Free energy of the spin-½ Heisenberg antiferromagnet on the triangle-centred kagome lattice with two types of bond at T = 6

The infinite triangle-centred kagome lattice has sites A to E in each cell (x,y). With a bare letter meaning cell 0, the bonds of type 1 are the translates of A–B, A–C(−1,0), A–E(0,−1), B–C, B–C(−1,0), B–E, B–E(0,−1), C–E and C–E(1,−1); those of type 2 are the translates of B–D, C–D and D–E. Each site has Pauli matrices σ = (X, Y, Z), and H is the sum of σᵢ·σⱼ over bonds of type 1 and (1/2) σᵢ·σⱼ over bonds of type 2. Bound f = −T ln tr e^(−H/T) per site.

Bounds are rounded outwards (lower ones down, upper ones up). Gaps and their scale Δ come from the printed numbers, and Δ is rounded up.

Cover the lattice with copies of a tile of N sites. The product of their Gibbs states gives Nf ≤ −T ln tr e^(−H_tile/T) + ⟨cut bonds⟩ (Gibbs–Bogoliubov). For a lower bound, put bonds related by H's symmetries in one class, and divide each coupling in the tile by the share of its class that the tiles keep. H is then the mean of that tiling's symmetric images, and as f is concave in H, Nf is at least the scaled tile's free energy.

The tile 1 = E(0,−1), 2 = C(−1,0), 3 = A, 4 = B, 5 = D has these levels.
total spin 1/2: (−9 − 2√3)/2 (×2), (−9 + 2√3)/2 (×2), −3/2
total spin 3/2: (3 − 2√15)/2, −3/2 (×2), (3 + 2√15)/2
total spin 5/2: 13/2
The trace is 4e^(1.0387) + 4e^(0.4613) + 4e^(0.3955) + 10e^(1/4) + 4e^(−0.8955) + 6e^(−13/12) ≈ 40.092, and the cut bonds average zero, so f ≤ −4.4294. It lacks a class of bond, and so gives no lower bound.

These are the bounds from the tiles found to keep the most squared coupling, with times that leave out that search.
N | bonds kept | f ≥ | f ≤ | time
5 | 7 of 12 | – | −4.4294 | 0.02 s
10 | 16 of 24 | −5.3911 | −4.4586 | 0.2 s

Now order the sites by y, then x, then letter. Give each a shield, a few earlier sites, and let h be its bonds to earlier sites. By strong subadditivity, f is at least the mean over sites of ⟨h⟩ − T[S(site and shield) − S(shield)]. Each term alone is at least −T ln λmax(R), where R is e^(−h/T) traced over the site.
A has the earlier neighbours C(−1,0), E(0,−1), and R has eigenvalues 2.000, 2.254 (×3). Its shield then grows by E(1,−1), E(−1,0), E(2,−1), E(−2,0).
B has the earlier neighbours A, C(−1,0), E(0,−1), and R has eigenvalues 2.094 (×4), 2.484 (×4). Its shield then grows by E(1,−1), E(−1,0), E(2,−1).
C has the earlier neighbours B, E(1,−1), and R has eigenvalues 2.000, 2.254 (×3). Its shield then grows by E(2,−1), E(−1,0), E(3,−1), E(−2,0).
D has the earlier neighbours C, B, and R has eigenvalues 2.000, 2.059 (×3). Its shield then grows by E(−1,0), E(2,−1), E(−2,0), E(1,−1).
E has the earlier neighbours D, C, B, and R has eigenvalues 2.022 (×2), 2.152 (×2), 2.340 (×4). Its shield then grows by E(−1,0), E(2,−1), E(−2,0).
So −(6/5) ln(2.254 × 2.484 × 2.254 × 2.059 × 2.340) gives f ≥ −4.93. The Markov entropy decomposition instead minimizes that mean over density matrices that agree wherever their images under H's symmetries overlap, with shields grown to k sites. Its gap to the best tiling's f ≤ −4.4586 is given relative to Δ = 0.428, the most that the best lower bound lets f lie below −T ln 2.
k | unknown averages | f ≥ | gap/Δ | time
2 | 9 | −4.6037 | 34% | 0.3 s
3 | 27 | −4.6017 | 33% | 0.4 s
4 | 100 | −4.5875 | 30% | 0.7 s
5 | 427 | −4.5868 | 30% | 4 s
6 | 1503 | −4.5867 | 30% | 24 s

These are some uncertified averages in the density matrices that attain those bounds, with a dash where none of them holds the sites.
average | k = 2 | k = 3 | k = 6
⟨XX⟩ on A, B | −0.127 | −0.127 | −0.130
⟨XX⟩ on B, C | −0.153 | −0.154 | −0.147
⟨XX⟩ on B, C(−1,0) | −0.142 | −0.141 | −0.130
⟨XX⟩ on B, D | −0.061 | −0.057 | −0.062
⟨ZZ⟩ on A, E(1,−1) | – | 0 | −0.002
⟨ZZ⟩ on C(−1,0), E(1,−1) | – | 0 | −0.002
⟨ZZ⟩ on E(0,−1), E(1,−1) | – | 0 | −0.004
⟨ZZ⟩ on B, E(1,−1) | 0.332 | 0.321 | 0.016
⟨ZZ⟩ on B, E(2,−1) | – | 0 | 0.0002

For comparison, the high-temperature series −T ln 2 − (117/40)T⁻¹ + (63/40)T⁻² + (2847/320)T⁻³ is no bound. It is set beside the bounds on f here.
T | k = 4 ≥ | tiles ≤ | series
24 | −16.755 | −16.719 | −16.754
12 | −8.549 | −8.479 | −8.545
6 | −4.588 | −4.458 | −4.561
3 | −2.812 | −2.586 | −2.550
3/2 | −2.152 | −1.796 | 0.346